Anharmonic zero-point energy of FTeBr

In dimensionless normal coordinates q ∈ ℝ³, without rotational and Coriolis terms, model FTeBr by H = Σωᵢ(pᵢ² + qᵢ²)/2 + V₃ + V₄ + 0.008Σqᵢ⁶, with pᵢ = −i∂ᵢ. In cm⁻¹, ω₁ = 601 (Te–F stretch), ω₂ = 259 (Te–Br stretch) and ω₃ = 143 (bend), and

V₃ = −31q₁³ − 12q₁q₂q₃ + 22q₁q₃² − 9.1q₂³ − 2.8q₂²q₃ − 2.6q₃³,
V₄ = 2.1q₁⁴ − 0.43q₁²q₂² − 5q₁²q₃² + 0.39q₂⁴ − 0.056q₂²q₃² + 0.63q₃⁴.

These are the leading terms, rounded, of a fit to B3LYP/def2-TZVPP gradients, and the sextic wall is added by hand. Bound the lowest eigenvalue E. All claims are about this model, not about experiment.

Bounds, including any figure marked "at least", are rounded outwards (lower ones down, upper ones up), and the threshold for t is rounded up. Widths and percentages come from the printed numbers.

The wall is needed. Without it, the potential along q = t(1, 0, 1) is 372t² − 11.6t³ − 2.27t⁴, negative beyond t = 10.5, so a wave packet moved out there has arbitrarily low energy.

The harmonic ground state has energy 501.5, plus ¾(2.1 + 0.39 + 0.63) + ¼(−0.43 − 5 − 0.056) = 0.9685 from V₄ and 0.045 from the wall. So E ≤ 502.5135. At second order, V₃'s mean slopes lower this by 35.5²/1202 + 13.65²/518 + 5.3²/286 = 1.506, and its three-quantum states by 0.649 (0.400 from q₁³). The result, 500.359, is no bound.

For polynomials Wᵢ(q), ‖(∂ᵢ + Wᵢ)ψ‖² ≥ 0 says that pᵢ² ≥ ∂ᵢWᵢ − Wᵢ². So E ≥ L if the potential plus Σωᵢ(∂ᵢWᵢ − Wᵢ²)/2 − L is a sum of squares. A semidefinite program finds W and a Gram matrix of size 20, which are then made exact and checked. The slack is the distance from L to the best upper bound, 500.377, relative to the 2.14 by which the harmonic state lies above that.

terms in Wᵢ | coefficients | L | slack | time
linear | 12 | 324.7 | 8210% | 100 ms
linear, and qᵢ², qᵢ³ | 18 | 464.3 | 1690% | 100 ms
any quadratic (without qᵢ³) | 30 | 436.8 | 2970% | 100 ms
cubic in qᵢ and one other mode | 48 | 494.9 | 256% | 200 ms
any cubic | 60 | 500.26 | 5.5% | 200 ms

Ritz's method gives E ≤ 501.016 with up to 2 quanta (10 states), 500.379 with up to 4 quanta (35 states) and 500.377 with up to 6 quanta (84 states). Up to 14 quanta change none of these digits.

The last certificate's largest terms are

W₁ ≈ 0.999q₁ − 0.051q₁² − 0.045 + 0.023q₃² − 0.011q₂q₃
W₂ ≈ q₂ − 0.035q₂² − 0.035 − 0.014q₁q₃ − 0.008q₂q₃
W₃ ≈ 0.999q₃ + 0.056q₁q₃ − 0.026 − 0.018q₃² − 0.014q₁q₂

To first order, −31q₁³ calls for 3·(−31)/1803 = −0.052 as the coefficient of q₁² in W₁; the optimum has −0.051. The dual program is a relaxation: it minimizes the energy over moments of q that obey just these inequalities. The next table gives the fall in L when one Wᵢ alone is kept linear, and uncertified moments for linear W / cubic W / the best Ritz state.

mode | loss | ⟨q⟩ | ⟨q²⟩ | ⟨q⁴⟩
1 (601) | 84 | 0.014 / 0.059 / 0.059 | 0.846 / 0.509 / 0.508 | 69.87 / 0.67 / 0.78
2 (259) | 16 | 0.015 / 0.053 / 0.053 | 0.619 / 0.505 / 0.505 | 34.73 / 0.76 / 0.77
3 (143) | 2.4 | 0.022 / 0.037 / 0.037 | 1.095 / 0.503 / 0.503 | 98.35 / 0.79 / 0.76

Of the first row's slack, the second row (one-mode terms) removes 79%, and the fourth (those and pairs of modes) 97%. For this model of FTeBr, 500.26 ≤ E ≤ 500.377, a width of 0.023% of E. The harmonic value 501.5 is too high by at least 1.1, and the second-order one is not excluded. With the wall raised from 0.008, the same methods give [500.36, 500.48] (width 0.12) at 0.024 and [500.58, 500.80] (width 0.22) at 0.08.

Gaps and ratios use the printed bounds unless stated. Intermediate decimals and uncertified values are each rounded from full precision, but the second-order result uses the printed terms. The final lower bound is the row 'any cubic', and needs its whole certificate, not just the terms printed.